Second-order perturbation theory made rigorous: a lower bound on the ⁵P energy of Sb⁴⁷⁺

In Sb⁴⁷⁺, N = 4 electrons move around a fixed nucleus of charge Z = 51. In atomic units their nonrelativistic Hamiltonian is H = Σ h_i + Σ 1/r_ij, with h = −½∇² − Z/r and the second sum over the 6 pairs. We bound E, the lowest energy with total spin S = 2, orbital angular momentum L = 1 and even parity, in the continuum and not just in a basis set. H conserves those and the z components of S and L, so we fix them all. States and levels of H always mean those of this sector. Working is shown rounded, but the final bounds have been verified in interval arithmetic from the exact integrals. Bounds on E are rounded outwards, and the windows between them come from the printed numbers. Some other working uses unrounded values, so its last digits may not match, and a number printed as zero may only be small.

Shells and pairs
The levels of h are −Z²/2n², which is −1300.5 for the K shell (1s) and −325.125 for the L shell (2s and 2p). Call everything orthogonal to them external, or X. There h ≥ −Z²/18 = −144.50. All the spins are parallel, so the K shell holds at most one electron. The lowest occupation of the shells is KL³, with a one-electron energy of −(7/8)Z² = −2275.875. Its only ⁵P term comes from the configuration 1s 2s 2p². Call it Φ. Here are the hydrogenic pair states ψ, with the mean number of pairs that Φ has in each. The last column is the squared norm of the part of ψ/r₁₂ in which both electrons are external.
pair | number | ⟨r₁₂⟩ | ⟨1/r₁₂⟩ | both external
1s2s ³S | 1 | 0.1228 | 9.584 | 2.57
1s2p ³P° | 2 | 0.1055 | 11.51 | 11.4
2s2p ³P° | 2 | 0.1746 | 6.773 | 4.14
2p² ³P | 1 | 0.1415 | 8.367 | 9.38

The upper bound
Summed over the pairs, the repulsion is 9.584 + 2·11.51 + 2·6.773 + 8.367 = 54.52, so the hydrogenic state has the energy −2221.35. With Z − q in place of Z in its orbitals, it has −(7/8)(Z² − q²) + 1.069(Z − q). That is least at q = 0.611, and gives E ≤ −2221.67. Hydrogenic orbitals with the separate charges 51 for 1s, 50.3 for 2s and 49.6 for 2p, made orthogonal in order of n, give E ≤ −2221.93.

Floors under the other states
Bazley's inequality says that 1/r₁₂ ≥ Π(Π r₁₂ Π)⁻¹Π for any projector Π on pair states. For each pair we may choose Π according to where the other electrons are, since that commutes with everything that acts on the pair. Take Π to project on the KL or LL pair states, whichever makes the number of K electrons 1, and Π = 0 if neither does. The resulting Hamiltonian conserves the occupation of the shells. With one K electron, each pair within the K and L shells keeps a repulsion of 1/⟨r₁₂⟩. All other pairs keep nothing.

In KL²X, the K and L electrons must have spin 3/2. Of such terms, 1s 2s 2p ⁴P° keeps the least repulsion, 8.145 + 9.477 + 5.726 = 23.35. In the same way, each other occupation that occurs in the sector has a floor under its energy.
occupation | one-electron energy ≥ | lowest term | repulsion kept | floor
KL²X | −2095.25 | 1s 2s 2p ⁴P° | 23.35 | −2071.90
KLX² | −1914.62 | 1s 2s ³S | 8.14 | −1906.48
L³X | −1119.88 | – | 0 | −1119.88
L²X² | −939.25 | – | 0 | −939.25
Of the remaining occupations that symmetry doesn't rule out, KX³ has the lowest floor, −1734.00.
Φ itself keeps a repulsion of 45.62, for an energy of −2230.26. So far, then, E ≥ −2230.26.

Treating Φ exactly
We needn't give up any repulsion in Φ. Let μ = ⟨Φ|H|Φ⟩ = −2221.35, and let R = (H − μ)Φ be the residual. Divide the states orthogonal to Φ into parts, such that H is at least the operator that equals μ + g_c on part c, and let w_c be the squared norm of R in that part. For a state aΦ + Σ χ_c, completing the square in each χ_c gives
⟨H − μ + x⟩ ≥ x|a|² + Σ [2 Re(a⟨χ_c|R⟩) + (x + g_c)|χ_c|²] ≥ [x − Σ w_c/(x + g_c)]|a|².
So E ≥ μ − x whenever every x + g_c is positive and x ≥ Σ w_c/(x + g_c). This is the Feshbach–Schur, or Löwdin, bound. Each gap g_c is a floor less μ.

Since Φ is an eigenstate of Σ h_i, R is just the part of (Σ 1/r_ij)Φ that is orthogonal to Φ. Its weight in L²X² is 2.57 + 2·11.4 = 25.4. Its weight in KL²X can be estimated from the spherical mean Y(r) of the potential that an outer electron feels from the others. The external part of Y times its orbital has a squared norm of ⟨Y²⟩ less the part within K and L, which is 867.1 − 771.5 = 95.7 for 2s and 979.7 − 894.8 = 84.8 for 2p. That adds up to 265 over the outer electrons, and with exchange and the other moves it is 181. Its whole squared norm is the variance σ² = 228, and the lowest gap is g = 149.5. Temple's inequality would give x = σ²/g = 1.53. Our inequality with a single part needs x(x + 149.5) = 228, or x = 1.51. But not all of R lies at the lowest floor. With one part for each occupation, x = 1.28:
part | weight w | gap g | w/(x + g)
KL²X | 181 | 149.5 | 1.20
KLX² | 17.7 | 314.9 | 0.06
L³X | 4.35 | 1101 | 0.00
L²X² | 25.4 | 1282 | 0.02

Step 1
We can divide a part further by the hydrogenic shell n of its external electrons, counting the continuum as n = ∞. Beyond shell n, each has h ≥ −Z²/2(n + 1)². At each step we try separating the next shell wherever we can, as far as n = 4 for one external electron and n = 3 for two.

Fixing the angular momentum l of a lone external electron fixes the parity of the others and limits their L, which can rule out their lowest term. In each part of KL²X that isn't yet divided by l, we try separating the l with the most weight among those that would raise the floor.

The Hamiltonian H′ behind the floors discards D = H − H′ ≥ 0, whose mean in Φ is Δ = 54.52 − 45.62 = 8.91. With P = |Φ⟩⟨Φ|, our bound amounts to dropping (1 − P)D(1 − P). If we drop (1 − τP)D(1 − τP) instead, R is multiplied by τ, and Φ loses (1 − τ)²Δ. Writing s = Σ w_c/(x + g_c), the condition becomes x ≥ (1 − τ)²Δ + τ²s, which at the best τ is x ≥ sΔ/(s + Δ).

Of the five divisions that we try, we list the best two.
try | x falls by
separate n = 3 in KL²X | 0.23
separate n = 3 in KLX² | 0.01
use the discarded repulsion | 0.16
So we separate n = 3 in KL²X. Then x = 1.05, with:
part | weight w | gap g | w/(x + g)
KL²X with n = 3 for X | 63.3 | 149.5 | 0.42
KL²X with n ≥ 4 for X | 117 | 212.7 | 0.55

Step 2
The floors don't need any repulsion in Φ. So where Π would put a pair's electron back in the L shell to make KL³, we can instead project on pairs with that electron in shell n = 3. The largest eigenvalue of r₁₂ is under 13.62/Z with a K partner and 16.81/Z with an L partner, so that shell's floor in KL²X rises by 51(1/13.62 + 2/16.81) = 9.81. But Φ then keeps no repulsion, so Δ grows to 54.52.

Of the six divisions that we try, we list the best one.
try | x falls by
separate n = 4 in KL²X | 0.06
let the n = 3 electron of KL²X feel the repulsion | 0.03
use the discarded repulsion | 0.11
So we use the discarded repulsion. Then x = 0.94, with s = 1.05.

Step 3
Of the six divisions that we try, we list the best three.
try | x falls by
separate l = 0 in KL²X with n = 3 for X | 0.00
separate n = 4 in KL²X | 0.04
separate n = 3 in KLX² | 0.01
let the n = 3 electron of KL²X feel the repulsion | −0.07
So we separate n = 4 in KL²X. Then x = 0.89, with:
part | weight w | gap g | w/(x + g)
KL²X with n = 4 for X | 17.8 | 212.7 | 0.08
KL²X with n ≥ 5 for X | 99.5 | 241.9 | 0.41

Step 4
Of the six divisions that we try, we list the best three.
try | x falls by
separate l = 0 in KL²X with n = 3 for X | 0.00
separate n = 3 in KLX² | 0.01
separate n = 3 in L²X² | 0.00
let the n = 3 electron of KL²X feel the repulsion | −0.06
We keep a try only if it lowers x by at least 0.02, before rounding. Here none does, so we stop.

The proof
Take x = 0.90. The lowest gap of any state is 149.5, so every x + g_c is positive, and Σ w_c/(x + g_c) = 63.315/150.35 + 17.754/213.57 + 99.519/242.83 + 17.666/315.77 + 4.3502/1102.4 + 25.365/1283.0 = 0.994. With Δ = 8.906, that makes sΔ/(s + Δ) = 0.894 ≤ x. So E ≥ μ − 0.90, with μ ≥ −2221.36.

Result
−2222.26 ≤ E ≤ −2221.93. The window of 0.33 is 0.61% of the hydrogenic state's repulsion, where Bazley's inequality alone left 8.33.